Effective mass along ∇x from the ground state's density, in a simple cubic lattice with space group Pa3̄

In the infinite continuum, H = −∇² + (∇²√ρ)/√ρ has ground state √ρ, where

ρ = 1 − 0.8 C₁ − 0.3 C₂
C₁ = cos x cos y cos z
C₂ = sin 2x cos y sin z + cyclic

For small k along ∇x the lowest band is φ|k|². Bound φ = m/m*, which is also a mean-field condensate's superfluid fraction at this density. “+ cyclic” adds the two images, under x → y → z → x, of all the terms before it in its sum.

Bounds are rounded outwards (lower ones down, upper ones up). Percentages come from the printed numbers.

For periodic u, the state √ρ exp(iκ(x + u)) has energy κ²J, where J = ⟨ρ|∇(x + u)|²⟩ is a mean over the cell. The best u is exact to order κ², so φ = min J. Subdividing the cell proves 0.13 ≤ ρ ≤ 1.81, so φ ≥ 0.13. By Cauchy–Schwarz, any conserved current also gives a lower bound. A uniform one gives φ ≥ 1/⟨1/ρ⟩ ≥ 0.83, and straight streamlines (Leggett) the mean of each line's harmonic mean, φ ≥ 0.85. At fixed x, ρ averages to 1, so no u(x) improves on φ ≤ 1.

Any u has a residual r = ∇·ρ∇(x + u), and correcting it would lower J by exactly ⟨r (−∇·ρ∇)⁻¹ r⟩. Replacing ρ there by its extremes puts the minimum between J − R/0.13 and J − R/1.81, where R = ⟨r (−∇²)⁻¹ r⟩. These 41 waves are needed, with −∇²f = tf:

wave | t | mean square
f₁ = sin x cos y cos z | 3 | 1/8
f₂ = cos 2x cos y sin z | 6 | 1/8
f₃ = cos x sin 2y cos z | 6 | 1/8
f₄ = sin x sin y sin 2z | 6 | 1/8
f₅ = sin y | 1 | 1/2
f₆ = cos y sin z | 2 | 1/4
f₇ = sin 2x | 4 | 1/2
f₈ = cos 2x sin y | 5 | 1/4
f₉ = cos x sin 2z | 5 | 1/4
f₁₀ = sin y cos 2z | 5 | 1/4
f₁₁ = sin 2x cos 2y | 8 | 1/4
f₁₂ = sin 2x cos 2z | 8 | 1/4
f₁₃ = sin 2x sin 2y sin z | 9 | 1/8
f₁₄ = cos 2x sin y cos 2z | 9 | 1/8
f₁₅ = cos x cos 2y sin 2z | 9 | 1/8
f₁₆ = sin 3y | 9 | 1/2
f₁₇ = cos 3y sin z | 10 | 1/4
f₁₈ = cos y sin 3z | 10 | 1/4
f₁₉ = sin 2x cos 2y cos 2z | 12 | 1/8
f₂₀ = cos 3x sin 2z | 13 | 1/4
f₂₁ = cos 2x sin 3y | 13 | 1/4
f₂₂ = sin 3y cos 2z | 13 | 1/4
f₂₃ = cos 3x sin 2y cos z | 14 | 1/8
f₂₄ = sin 3x sin y sin 2z | 14 | 1/8
f₂₅ = cos 2x cos 3y sin z | 14 | 1/8
f₂₆ = cos 2x cos y sin 3z | 14 | 1/8
f₂₇ = sin x sin 3y sin 2z | 14 | 1/8
f₂₈ = cos x sin 2y cos 3z | 14 | 1/8
f₂₉ = sin 4x | 16 | 1/2
f₃₀ = cos 3x cos 2y sin 2z | 17 | 1/8
f₃₁ = cos 2x sin 3y cos 2z | 17 | 1/8
f₃₂ = sin 2x sin 2y sin 3z | 17 | 1/8
f₃₃ = cos 3y sin 3z | 18 | 1/4
f₃₄ = sin 4x cos 2y | 20 | 1/4
f₃₅ = sin 4x cos 2z | 20 | 1/4
f₃₆ = sin 2x cos 4y | 20 | 1/4
f₃₇ = sin 3x sin 3y sin 2z | 22 | 1/8
f₃₈ = cos 3x sin 2y cos 3z | 22 | 1/8
f₃₉ = cos 2x cos 3y sin 3z | 22 | 1/8
f₄₀ = sin 4x cos 2y cos 2z | 24 | 1/8
f₄₁ = sin 2x cos 4y cos 2z | 24 | 1/8

∇x·∇C₁ = −f₁ and ∇x·∇C₂ = 2 f₂ + f₃ − f₄. So u = 0 has r = 0.8 f₁ − 0.6 f₂ − 0.3 f₃ + 0.3 f₄ and R = 0.8²×(1/8)/3 + 0.6²×(1/8)/6 + 0.3²×(1/8)/6 + 0.3²×(1/8)/6 ≈ 0.03792, giving 0.708 ≤ φ ≤ 0.980, which gains nothing from below. Next vary u in f₁, f₂ and f₃.

−∇·(C₁∇f₁) = (1/4) f₇ + (1/2) f₁₁ + (1/2) f₁₂ + (3/4) f₁₉
−∇·(C₂∇f₁) = −(1/8) f₅ − (1/8) f₈ + (1/8) f₉ + (1/8) f₁₀ + (3/8) f₁₃ − (3/8) f₁₄ + (3/8) f₁₅ + (3/8) f₁₆ − (5/8) f₂₀ − (5/8) f₂₁ + (5/8) f₂₂ − (7/8) f₃₀ − (7/8) f₃₁ + (7/8) f₃₂
−∇·(C₁∇f₂) = (1/2) f₉ + (3/4) f₁₅ + f₂₀ + (5/4) f₃₀
−∇·(C₂∇f₂) = (3/8) f₃ − (3/8) f₄ + (7/8) f₂₃ + (7/8) f₂₄ − (7/8) f₂₇ − (7/8) f₂₈ + f₂₉ + (5/4) f₃₄ − (5/4) f₃₅ + (11/8) f₃₇ − (11/8) f₃₈ − (3/2) f₄₀
−∇·(C₁∇f₃) = (1/4) f₅ + (1/2) f₈ + (1/2) f₁₀ + (3/4) f₁₄ + (3/4) f₁₆ + f₂₁ + f₂₂ + (5/4) f₃₁
−∇·(C₂∇f₃) = (3/8) f₂ + (3/8) f₄ + (1/8) f₆ + (1/4) f₇ + (1/2) f₁₂ − (5/8) f₁₇ + (5/8) f₁₈ + (7/8) f₂₄ − (7/8) f₂₅ + (7/8) f₂₆ + (7/8) f₂₇ − (9/8) f₃₃ − (5/4) f₃₆ + (11/8) f₃₇ − (11/8) f₃₉ − (3/2) f₄₁

With coefficients c₁, c₂ and c₃, J = 1 − 0.2 c₁ + 0.15 c₂ + 0.075 c₃ + 0.375 c₁² + 0.75 c₂² − 0.028125 c₂c₃ + 0.75 c₃². Near its minimum, u = 0.27 f₁ − 0.1 f₂ − 0.05 f₃ has J ≈ 0.9638 and
r = −0.01 f₁ − 0.005625 f₂ − 0.01125 f₃ + 0.305625 f₄ − 0.020125 f₅ − 0.001875 f₆ + 0.05025 f₇ − 0.030125 f₈ − 0.029875 f₉ − 0.009875 f₁₀ + 0.108 f₁₁ + 0.1005 f₁₂ + 0.030375 f₁₃ − 0.060375 f₁₄ − 0.029625 f₁₅ + 0.000375 f₁₆ + 0.009375 f₁₇ − 0.009375 f₁₈ + 0.162 f₁₉ − 0.130625 f₂₀ − 0.090625 f₂₁ + 0.010625 f₂₂ − 0.02625 f₂₃ − 0.039375 f₂₄ + 0.013125 f₂₅ − 0.013125 f₂₆ + 0.013125 f₂₇ + 0.02625 f₂₈ − 0.03 f₂₉ − 0.170875 f₃₀ − 0.120875 f₃₁ + 0.070875 f₃₂ + 0.016875 f₃₃ − 0.0375 f₃₄ + 0.0375 f₃₅ + 0.01875 f₃₆ − 0.061875 f₃₇ + 0.04125 f₃₈ + 0.020625 f₃₉ + 0.045 f₄₀ + 0.0225 f₄₁.
Then R ≈ 0.00460 (its largest parts being 42% from f₄, 7.9% from f₁₁ and 7.1% from f₂₀), so 0.928 ≤ φ ≤ 0.962. The best u has the symmetry of ∇x·∇ρ, and all such waves up to a cutoff give:

symmetrized waves in u | J ≤ | φ ≥ | φ ≤ | width/(1 − φ) | time
10 with t ≤ 6 | 0.962 | 0.944 | 0.960 | 38% | 1 ms
22 with t ≤ 12 | 0.9601 | 0.9501 | 0.9594 | 22% | 1 ms
49 with t ≤ 20 | 0.9586 | 0.9567 | 0.9585 | 4.3% | 1 ms
111 with t ≤ 35 | 0.95827 | 0.95792 | 0.95824 | 0.77% | 4 ms
250 with t ≤ 61 | 0.958195 | 0.958146 | 0.958192 | 0.11% | 5 ms
467 with t ≤ 91 | 0.9581851 | 0.9581777 | 0.9581846 | 0.017% | 22 ms

So 1.0436402 ≤ m*/m ≤ 1.0436478. The table's percentages take 1 − φ as 0.0418154. Second order in ρ − 1 gives 1 − 0.03792, which is provably too high, by about 9.3% of 1 − φ.

Changing the modulation gives:

ρ | second order | certified φ
1 − 0.4 C₁ − 0.15 C₂ | 0.9905 | [0.9903, 0.9904]
1 − 0.3 C₂ | 0.9888 | [0.9883, 0.9884]
1 − 0.8 C₁ | 0.9733 | [0.9716, 0.9717]